Replacing the long-range repulsion in an acyclic C₁₀H₁₂ non-Kekulé diradical by a short-range lower bound

The molecule is C₁₀H₁₂, with the SMILES [CH2]C(=C)C([CH2])=CC=CC=C. Its 10 carbons, numbered in that order, have one π orbital each, and the nine bonds are 1–2–3, 4–5, 6–7–8–9–10, 2–4 and 4–6. The Hamiltonian is H = −t Σ hᵢⱼ + U Σ nᵢ↑nᵢ↓ + Σ Vᵢⱼ(nᵢ − 1)(nⱼ − 1), where hᵢⱼ = Σσ (c†ᵢσ cⱼσ + h.c.) hops along a bond. Here t = 2.4 eV and U = 11.26 eV. The geometry is idealized as flat, with bonds of 1.4 Å and 120° angles; 1–2–4–6, 2–4–6–7, 4–6–7–8, 6–7–8–9 and 7–8–9–10 are trans. The last sum has each pair of atoms once. At r Å apart, Vᵢⱼ is Ohno's form U/√(1 + (Ur/14.4)²) rounded to 0.01 eV, which at the shortest distances gives 7.59 eV at 1.40 Å, 5.25 eV at 2.425 Å and 4.68 eV at 2.80 Å.

E₀ is the lowest energy of this finite Pariser–Parr–Pople model with 10 π electrons. How much of the repulsion can a short-range model keep, while staying below it as an operator?

Bounds are rounded outwards (lower ones down, upper ones up), and the uniform repulsion W is rounded down. Errors come from the printed numbers.

Up to one-body terms the repulsion is ½Σᵢⱼ Vᵢⱼnᵢnⱼ, with Vᵢᵢ = U. Some of its rows are:
atom 1: 11.26, 7.59, 5.25, 5.25, 4.68, 3.67, 2.87, 2.31, 1.95, 1.67
atom 2: 7.59, 11.26, 7.59, 7.59, 5.25, 5.25, 3.67, 2.87, 2.31, 1.95
atom 3: 5.25, 7.59, 11.26, 5.25, 3.67, 4.68, 3.28, 2.77, 2.20, 1.92
atom 4: 5.25, 7.59, 5.25, 11.26, 7.59, 7.59, 5.25, 3.67, 2.87, 2.31
atom 5: 4.68, 5.25, 3.67, 7.59, 11.26, 5.25, 4.68, 3.28, 2.77, 2.20
atom 6: 3.67, 5.25, 4.68, 7.59, 5.25, 11.26, 7.59, 5.25, 3.67, 2.87
atom 7: 2.87, 3.67, 3.28, 5.25, 4.68, 7.59, 11.26, 7.59, 5.25, 3.67
atom 8: 2.31, 2.87, 2.77, 3.67, 3.28, 5.25, 7.59, 11.26, 7.59, 5.25

Put xᵢ = nᵢ − 1, so that Σxᵢ = 0; all eigenvalues below are on such neutral vectors. If V − W is positive semidefinite on them, dropping ½x·(V − W)x can only lower the energy. This is Onsager's argument, and it leaves the repulsion W and a one-body potential. The simpler model's ground state, tried in the full H, also gives an upper bound. A uniform on-site W can be as large as V's least eigenvalue, 1.843 eV, whose charge pattern is (0.19, −0.54, 0.21, 0.62, −0.25, −0.37, 0.20, −0.06, 0.01, 0.002). With W = 1.84 eV, the dropped term's mean in H's numerical ground state is spread over V's eigenvectors as follows.

eigenvalue v | ⟨x²⟩ along it | ½(v − 1.84)⟨x²⟩
1.843 | 0.6467 | 0.001
2.471 | 0.6054 | 0.191
2.854 | 0.5472 | 0.277
3.823 | 0.4842 | 0.480
4.791 | 0.3251 | 0.480
6.111 | 0.2624 | 0.560
7.883 | 0.1705 | 0.515
11.267 | 0.0933 | 0.440
20.442 | 0.0406 | 0.378

A small semidefinite program then chooses, for each of three ranges, a W that is positive semidefinite on neutral vectors and makes that mean nearly least, and V − W ⪰ 0 is checked exactly after rounding. The table has each entry where some W isn't 0.

atom or pair | V | W on-site | W up to one bond | W up to two bonds
1 | 11.26 | 4.59 | 5.95 | 4.57
2 | 11.26 | 0.44 | 3.92 | 5.81
3 | 11.26 | 4.50 | 4.32 | 4.00
4 | 11.26 | 0.43 | 3.62 | 6.37
5 | 11.26 | 4.33 | 4.01 | 6.44
6 | 11.26 | 2.98 | 4.38 | 5.44
7 | 11.26 | 1.03 | 4.42 | 3.68
8 | 11.26 | 3.49 | 2.88 | 7.59
9 | 11.26 | 0.52 | 5.14 | 8.64
10 | 11.26 | 6.01 | 7.48 | 10.24
1–2 | 7.59 | 0 | 1.72 | 1.84
2–3 | 7.59 | 0 | 0.90 | 1.63
2–4 | 7.59 | 0 | 1.18 | 2.97
4–5 | 7.59 | 0 | 0.52 | 3.02
4–6 | 7.59 | 0 | 1.23 | 2.77
6–7 | 7.59 | 0 | 1.64 | 1.46
7–8 | 7.59 | 0 | 0.86 | 2.15
8–9 | 7.59 | 0 | 0.71 | 4.62
9–10 | 7.59 | 0 | 3.03 | 5.86
1–3 | 5.25 | 0 | 0 | −0.75
1–4 | 5.25 | 0 | 0 | 0.63
2–5 | 5.25 | 0 | 0 | 1.00
2–6 | 5.25 | 0 | 0 | 0.90
3–4 | 5.25 | 0 | 0 | 0.74
4–7 | 5.25 | 0 | 0 | 0.20
5–6 | 5.25 | 0 | 0 | 1.20
6–8 | 5.25 | 0 | 0 | 0.70
7–9 | 5.25 | 0 | 0 | 0.59
8–10 | 5.25 | 0 | 0 | 3.16

Each interacting model's energy is certified by Barta's inequality in Lieb's cone of spin-reflection-positive states, in about 0.7 s. The best determinant found, which breaks spin symmetry with |n↑ − n↓| up to 0.69, gives −17.896 eV, which is 1.129 eV above the last row's upper bound. Errors are measured from that bound, as shares of this correlation energy.

W | largest eigenvalue of V − W | dropped term's mean in H's state | Σ⟨nᵢ↑nᵢ↓⟩ in the simpler model | E₀ ≥ | E₀ ≤ | lower bound's error
none (Hartree) | 20.44 | 6.243 | degenerate | −26.975 | – | 704%
uniform on-site | 18.60 | 3.322 | 1.99 | −23.017 | −18.121 | 354%
on-site | 17.91 | 2.303 | 1.80 | −21.724 | −18.494 | 239%
up to one bond | 13.42 | 1.129 | 1.72 | −20.282 | −18.863 | 111%
up to two bonds | 8.69 | 0.589 | 1.65 | −19.654 | −18.979 | 56%
all of V | 0.00 | 0.000 | 1.59 | −19.026 | −19.025 | –

Cutting V off in the fluctuations x, while keeping the one-body potential, isn't safe. Taking U alone or U and the bonds' Vᵢⱼ as W leaves least eigenvalues of −9.42 and −9.95 eV in V − W, and gives energies of about −10.972 and −21.121 eV, the first of which is above E₀.